Quantum bond vibrations in a C₁₈H₁₀²⁺ skeleton with two four-membered rings, two five-membered rings and one six-membered ring

In a Su–Schrieffer–Heeger model without Coulomb terms, 16 π electrons in all, each of spin ½, move on 18 carbon atoms, bonded along 1–2–3–4–5–6–7–8–9–10–11–8, 3–18–7, 5–12–13–14–15–16–17–13, 6–9, 10–12. The one-electron matrix h has −t on each of the 22 bonds, and each t is the coordinate of its own untruncated oscillator, with the potential (t − 1)²/κ and the quantum ω. In units of an unstrained bond's hopping, κ = 0.5 and ω = 0.1. Enclose the ground energy E, counted from the free oscillators' zero-point energy.

Bounds are rounded outwards (lower ones down, upper ones up), and both terms of a bond's energy are rounded so as to lower it. The tables' gaps come from the printed numbers.

At t = 1, det(x + h) = (x² + x − 1)(x¹⁶ − x¹⁵ − 20x¹⁴ + 19x¹³ + 153x¹² − 138x¹¹ − 570x¹⁰ + 482x⁹ + 1093x⁸ − 849x⁷ − 1050x⁶ + 731x⁵ + 451x⁴ − 278x³ − 61x² + 35x − 3). The occupied Hückel levels are −2.742, −2.146, −1.950, −1.565, −1.306, −0.830, −0.721, −0.618, which give −23.756. A Lewis structure that doubles 1–2, 3–18, 4–5, 6–7, 8–11, 9–10, 12–13, 14–15, at t = 1.5, gives E ≤ −8·2.5 = −20.

At any geometry the electrons' energy is at least −tr|X| − 2μ, with X = h − μ, and tr|X| ≤ tr(A + XA⁻¹X)/2 for every matrix A > 0. That is quadratic in the t's, so H lies above a set of softened harmonic oscillators. For μ = 0 and a diagonal A, each atom adds −A/2. A bond gains −ct², with c the mean of 1/A on its two atoms, and its ground energy is −c/(1 − κc) + (ω/2)(√(1 − κc) − 1).
A = 2.1, as in McClelland's bound, gives E ≥ −18·1.05 − 22(0.625 + 0.0064) = −32.7908. Better, take A = 1.4 on the one atom with one bond, 1.9 on the eight atoms with two bonds and 2.3 on the nine atoms with three bonds:
one bond of type 1–2: c = 165/266, 1 − κc = 367/532, energy −0.8992 − 0.0085
three bonds of type 2–2: c = 10/19, 1 − κc = 14/19, energy −0.7143 − 0.0071
nine bonds of type 2–3: c = 210/437, 1 − κc = 332/437, energy −0.6326 − 0.0065
nine bonds of type 3–3: c = 10/23, 1 − κc = 18/23, energy −0.5556 − 0.0058
So E ≥ −(1·1.4 + 8·1.9 + 9·2.3)/2 − 1·0.9077 − 3·0.7214 − 9·0.6391 − 9·0.5614 = −32.5264.

From above, relaxing the bonds to t = 1 + κp, with p the bond order, moves the levels to −3.40, −2.75, −2.48, −1.97, −1.71, −1.10, −0.98, −0.93, at an elastic cost of 3.466. From the unrounded levels, that determinant gives E ≤ −27.181, and mixing in states with one phonon and one electron–hole pair gives E ≤ −27.247 (30 ms). The unrounded levels' HOMO–LUMO gap goes from 0.388 to 0.705. The tables give upper minus lower bound relative to the upper bound's gain over Hückel, here 3.491. The choice A = |X|, with μ at the Fermi level, makes the inequality exact at one geometry. At the relaxed one its diagonal is 1.36, 1.79, 2.04, 1.63, 2.01, 1.93, 1.97, 1.80, 1.72, 1.90, 1.58, 1.95, 1.93, 1.61, 1.66, 1.66, 1.61, 1.64. The first two rows are worked above, and each later bound is a separate certificate with a full matrix A.
A | E ≥ | gap
a number | −32.7908 | 159%
by number of bonds | −32.5264 | 151%
|X| with every t ≈ 1.27 | no bound: the oscillators are unstable | undefined
|X| at the relaxed geometry | −27.529 | 8.1%
optimized (20 ms) | −27.510 | 7.5%

At the relaxed geometry the comparison potential touches the true one and is convex, so for classical nuclei that geometry is the global minimum (to 10⁻⁶ in energy). The optimized A leaves frequencies of 0.46 to 0.89 times ω. Against the determinant it loses 0.329, 4.7% of that in the potential's minimum and 95.3% in zero-point energy, while the phonon admixture gains 0.066. Uncertified:
bonds | Hückel p | relaxed t | mean t in the lower bound
1–2 | 0.88 | 1.45 | 1.45
2–3 | 0.44 | 1.19 | 1.20
3–4 | 0.58 | 1.30 | 1.29
3–18, 5–6 | 0.56 | 1.29 | 1.28
4–5 | 0.58 | 1.29 | 1.29
5–12 | 0.42 | 1.19 | 1.20
6–7 | 0.48 | 1.24 | 1.23
6–9 | 0.46 | 1.23 | 1.23
7–8, 10–12 | 0.43 | 1.21 | 1.21
7–18 | 0.60 | 1.31 | 1.31
8–9 | 0.42 | 1.21 | 1.20
8–11 | 0.45 | 1.22 | 1.24
9–10 | 0.36 | 1.17 | 1.17
10–11 | 0.64 | 1.33 | 1.32
12–13 | 0.62 | 1.34 | 1.32
13–14, 13–17 | 0.47 | 1.21 | 1.21
14–15, 16–17 | 0.77 | 1.41 | 1.39
15–16 | 0.50 | 1.21 | 1.23

one change | range of relaxed t | E ≥, relaxed A | E ≥, optimized A | E ≤ | gap
ω = 0.03 | as above | −27.286 | −27.284 | −27.202 | 2.4%
ω = 0.3 | as above | −28.223 | −28.092 | −27.355 | 20%
ω = 0.5 | as above | −28.917 | −28.616 | −27.442 | 32%
ω = 1 | as above | −30.652 | −29.778 | −27.609 | 56%
κ = 0.1 | 1.04 to 1.09 | −24.513 | −24.512 | −24.451 | 8.8%
κ = 0.2 | 1.07 to 1.18 | −25.268 | −25.264 | −25.147 | 8.4%
κ = 0.3 | 1.10 to 1.27 | −26.021 | −26.013 | −25.845 | 8.0%
κ = 1.2 | 1.36 to 2.12 | unstable | −32.830 | −32.224 | 7.2%
κ = 1.5 | 1.42 to 2.42 | unstable | −35.178 | −34.390 | 7.4%